The spectral gap from a supersymmetric partner

(a) On the line let W = −2e^(−2x) + 3e^(−x) + 6 and H₋ = −d²/dx² + W² − W′. Bound the gap Δ above its ground state.
(b) As in (a), with W = −3e^(−2x) + 3e^(−x) + 6.

Bounds are rounded outwards (lower ones down, upper ones up). Percentages come from the rounded numbers as printed.

(a) With Q = d/dx + W, H₋ = Q†Q annihilates the normalizable exp(−∫W). QQ† has the same spectrum without that zero, so Δ is the lowest level of H = QQ† = −d²/dx² + V, with V = W² + W′. Put y = e^(−x) > 0, so that y′ = −y and V = 4y⁴ − 12y³ − 11y² + 33y + 36.

The Bakry–Émery bound Δ ≥ inf 2W′ says nothing, as 2W′ = 8y² − 6y gets down to about −1.1.

For real w(x), integrating ‖ψ′ + wψ‖² by parts gives H = A†A + U, with A = d/dx + w and U = V + w′ − w². As A†A ≥ 0, Δ ≥ inf U, and a number lies under U if the difference can be written with no negative term.

With w = by² + ay, U = (4 − b²)y⁴ − (2ab + 12)y³ − (a² + 2b + 11)y² + (33 − a)y + 36, and inf U is largest near a = 4.50 and b = −2.00. For w = 9y/2 − 2y²,
  w′ = 4y² − 9y/2 and w² = 4y⁴ − 18y³ + 81y²/4
  U = 6y³ − 109y²/4 + 57y/2 + 36
  U − 151/5 = 6y³ − 109y²/4 + 57y/2 + 29/5 = 6y(y − 7/3)² + (3/4)(y − 25/9)² + 7/540 ≥ 0
so Δ ≥ 151/5 = 30.2.

With w = ky² + by + a, U = (4 − k²)y⁴ − (2bk + 12)y³ − (2ak + b² + 2k + 11)y² + (−2ab − b + 33)y + 36 − a², and inf U is largest near a = 1.93, b = 3.68 and k = −2.00. For w = −2y² + 15y/4 + 7/4,
  w′ = 4y² − 15y/4 and w² = 4y⁴ − 15y³ + 113y²/16 + 105y/8 + 49/16
  U = 3y³ − 225y²/16 + 129y/8 + 527/16
  U − 385/12 = 3y³ − 225y²/16 + 129y/8 + 41/48 = 3y(y − 19/8)² + (3/16)(y − 17/8)² + 23/3072 ≥ 0
so Δ ≥ 385/12 > 32.0.

No orthogonality is needed for an upper bound on the partner. Take ψ = φ = y^(1/4) e^(−21y/2), so that ψ′/φ = 21y/2 − 1/4. Averaging over the normalized φ², ⟨yⁿ⁺¹⟩/⟨yⁿ⟩ = (2n + 1)/42, so ⟨y⟩ = 1/42, ⟨y²⟩ = 1/588, ⟨y³⟩ = 5/24696 and ⟨y⁴⟩ = 5/148176. Then
  kinetic = ⟨441y²/4 − 21y/4 + 1/16⟩ = 3/16 − 1/8 + 1/16 = 1/8
  potential = ⟨4y⁴ − 12y³ − 11y² + 33y + 36⟩ = 5/37044 − 5/2058 − 11/588 + 11/14 + 36 = 340478/9261
and Δ ≤ 1/8 + 340478/9261 < 36.9.

So 32.0 ≤ Δ ≤ 36.9, a gap of 15% of Δ itself. Numerically (uncertified) Δ ≈ 33.49. On the same scale the lower bounds 30.2 and 32.0 miss it by 9.8% and 4.4%, and the upper by 10%.

(b) Put y = e^(−x) > 0, so that y′ = −y and V = 9y⁴ − 18y³ − 21y² + 33y + 36.

The Bakry–Émery bound Δ ≥ inf 2W′ says nothing, as 2W′ = 12y² − 6y gets down to about −0.75.

With w = ay², U = (9 − a²)y⁴ − 18y³ − (2a + 21)y² + 33y + 36, and inf U is largest near a = −0.288. For w = −y²/3,
  w′ = 2y²/3 and w² = y⁴/9
  U = 80y⁴/9 − 18y³ − 61y²/3 + 33y + 36
  U − 17 = 80y⁴/9 − 18y³ − 61y²/3 + 33y + 19 = (y − 15/8)²(80y²/9 + 46y/3 + 59/12) + (y − 79/64)² + 783/4096 ≥ 0
so Δ ≥ 17.

With w = by² + ay, U = (9 − b²)y⁴ − (2ab + 18)y³ − (a² + 2b + 21)y² + (33 − a)y + 36, and inf U is largest near a = 5.03 and b = −3.00. For w = 5y − 3y²,
  w′ = 6y² − 5y and w² = 9y⁴ − 30y³ + 25y²
  U = 12y³ − 40y² + 28y + 36
  U − 107/4 = 12y³ − 40y² + 28y + 37/4 = 12y(y − 9/5)² + (16/5)(y − 17/10)² + 1/500 ≥ 0
so Δ ≥ 107/4 = 26.75.

With w = ky² + by + a, U = (9 − k²)y⁴ − (2bk + 18)y³ − (2ak + b² + 2k + 21)y² + (−2ab − b + 33)y + 36 − a², and inf U is largest near a = 2.58, b = 3.58 and k = −3.00. For w = −3y² + 18y/5 + 5/2,
  w′ = 6y² − 18y/5 and w² = 9y⁴ − 108y³/5 − 51y²/25 + 18y + 25/4
  U = 18y³/5 − 324y²/25 + 57y/5 + 119/4
  U − 146/5 = 18y³/5 − 324y²/25 + 57y/5 + 11/20 = (18/5)y(y − 11/6)² + (6/25)(y − 35/24)² + 19/480 ≥ 0
so Δ ≥ 146/5 = 29.2.

Take ψ = φ = y^(25/2) e^(−15y/2), so that ψ′/φ = 15y/2 − 25/2. Averaging over the normalized φ², ⟨yⁿ⁺¹⟩/⟨yⁿ⟩ = (n + 25)/15, so ⟨y⟩ = 5/3, ⟨y²⟩ = 26/9, ⟨y³⟩ = 26/5 and ⟨y⁴⟩ = 728/75. Then
  kinetic = ⟨225y²/4 − 375y/2 + 625/4⟩ = 325/2 − 625/2 + 625/4 = 25/4
  potential = ⟨9y⁴ − 18y³ − 21y² + 33y + 36⟩ = 2184/25 − 468/5 − 182/3 + 55 + 36 = 1807/75
and Δ ≤ 25/4 + 1807/75 = 9103/300 < 30.35.

So 29.20 ≤ Δ ≤ 30.35, a gap of 3.8% of Δ itself. Numerically (uncertified) Δ ≈ 30.081. On the same scale the lower bounds 17.00, 26.75 and 29.20 miss it by 43%, 11% and 2.9%, and the upper by 0.89%.